A ground-state bootstrap for a spin-½ chain with XXZ and Z terms

Each site n ∈ ℤ has a spin ½, with Pauli matrices Xₙ, Yₙ, Zₙ, and

H = Σₙ [XₙXₙ₊₁Zₙ₊₂ + 0.25 Zₙ].

Without a trial state, bound ⟨Zₙ⟩ and the energy per site, e, in every translation-invariant ground state.

Bounds are rounded outwards (lower ones down, upper ones up). Widths and percentages come from the printed bounds.

A ground state is stationary and no local operator A can lower its energy, so ⟨[H, A]⟩ = 0 and ⟨A†[H, A]⟩ ≥ 0. Here

[H, Xₙ] = 2i(0.25Yₙ + Xₙ₋₂Xₙ₋₁Yₙ),
[H, Yₙ] = 2i(−0.25Xₙ − Xₙ₋₂Xₙ₋₁Xₙ + Xₙ₋₁ZₙZₙ₊₁ + ZₙXₙ₊₁Zₙ₊₂),
[H, Zₙ] = 2i(−Xₙ₋₁YₙZₙ₊₁ − YₙXₙ₊₁Zₙ₊₂).

A semidefinite program over locally translation-invariant density matrices on four spins gives only ⟨Zₙ⟩ ≥ −1. Each line adds one equation, or the real part of one inequality, rescaled and with its strings translated to the origin. It was picked for its gain and brevity, from up to 12 violated ones tried at that step. Its value at the previous optimum and the program's new bound follow. Any last steps that gained almost nothing are left out.
- A = Y₁X₂: ⟨X₁X₂ − Y₁Y₂ − 4Z₁Z₃ + 4X₁X₂X₃X₄⟩ = 0 (was −4.00), and now ⟨Zₙ⟩ ≥ −0.784.
- A = Z₁Y₂X₃: ⟨4Y₁Z₂Y₃ − Z₁X₂X₃ + Z₁Y₂Y₃ + 4Z₁Z₂Z₄⟩ = 0 (was −2.51), and now ⟨Zₙ⟩ ≥ −0.723.
- A = Z₁Y₂X₄: ⟨Z₁X₂X₄ − Z₁Y₂Y₄⟩ = 0 (was −0.19), and now ⟨Zₙ⟩ ≥ −0.717.

Starting afresh from ⟨Zₙ⟩ ≤ 1:
- A = Z₁ + Z₂ + 2iY₁X₂: ⟨3Z₁ + 6X₁X₂Z₃ − Y₁Y₂Z₃ + 2Z₁Z₂Z₃⟩ ≤ 0 (was 5.00), and now ⟨Zₙ⟩ ≤ 0.704.
- A = Y₁X₂: ⟨X₁X₂ − Y₁Y₂ − 4Z₁Z₃ + 4X₁X₂X₃X₄⟩ = 0 (was −2.69), and now ⟨Zₙ⟩ ≤ 0.611.
- A = X₂ + Z₁X₂ − iZ₁Y₂: ⟨5Z₁ + 2Z₁Z₂ + 12X₁X₂Z₃⟩ ≤ −2 (was −0.55), and now ⟨Zₙ⟩ ≤ 0.580.
- A = Z₁Y₂X₃: ⟨4Y₁Z₂Y₃ − Z₁X₂X₃ + Z₁Y₂Y₃ + 4Z₁Z₂Z₄⟩ = 0 (was 2.10), and now ⟨Zₙ⟩ ≤ 0.566.

Starting afresh from e ≤ 0.751:
- A = X₁X₂ − iX₁Y₂ − iY₁X₂: ⟨5Z₁ + 8X₁X₂ + 2Z₁Z₂ + 16X₁X₂Z₃ − 4Y₁Y₂Z₃ + 4X₁X₂Z₄ + 4X₁X₂Z₃Z₄⟩ ≤ −2 (was 21.45), and now e ≤ 0.384.
- A = Y₁ − iX₁Z₂: ⟨3X₁X₂Z₃ + Y₁Y₂Z₃ − X₁X₂Z₄⟩ ≤ 0 (was 2.30), and now e ≤ 0.163.
- A = Y₁ − Y₁Z₂ + iZ₁X₂: ⟨5Z₁ + 9X₁X₂ + Y₁Y₂ − 2Z₁Z₂ − 4X₁X₃ − 28X₁X₂Z₃ + 4X₁X₂Y₃Y₄ + 8X₁X₂Z₃Z₄ + 4X₁Z₂X₃Z₄⟩ ≥ 0 (was −18.31), and now e ≤ 0.072.

The state may be averaged over complex conjugation and over the Pauli strings that commute with H, which settles many equations. With the remaining ones that fit the window (for single strings A within it), and the inequalities of all A on k adjacent spins, the bounds are as follows. Widths are those of e, relative to the estimate |e| ≈ 0.62439 from the trial state below.

spins | k | equations | ⟨Zₙ⟩ | e | width / |e| | time
3 | 1 | 0 | −1 to 0.951 | −1.018 to 0.001 | 163% | 0.06 s
4 | 2 | 4 | −0.715 to 0.547 | −0.751 to −0.249 | 80% | 0.07 s
5 | 3 | 18 | −0.688 to −0.117 | −0.642 to −0.515 | 20% | 0.5 s
6 | 3 | 77 | −0.653 to −0.129 | −0.642 to −0.516 | 20% | 6 s

A matrix-product state of bond dimension 32 has ⟨Zₙ⟩ = −0.6214 and proves e ≤ −0.62439. On six spins:

conditions | ⟨Zₙ⟩
equations only | −0.653 to 0.653
equations, k = 1 | −0.653 to 0.532
equations, k = 2 | −0.653 to 0.458
equations, k = 3 | −0.653 to −0.129
e ≤ −0.62439 only | −0.698 to −0.251
equations, k = 3, e ≤ −0.62439 | −0.631 to −0.335

On six spins positivity alone gives e ≥ −0.642, and commutators add nothing to these digits. Without a trial state, the best bounds are −0.653 ≤ ⟨Zₙ⟩ ≤ −0.129 and −0.642 ≤ e ≤ −0.516. They come from the first table's row for six spins. The programs' certificates are not printed.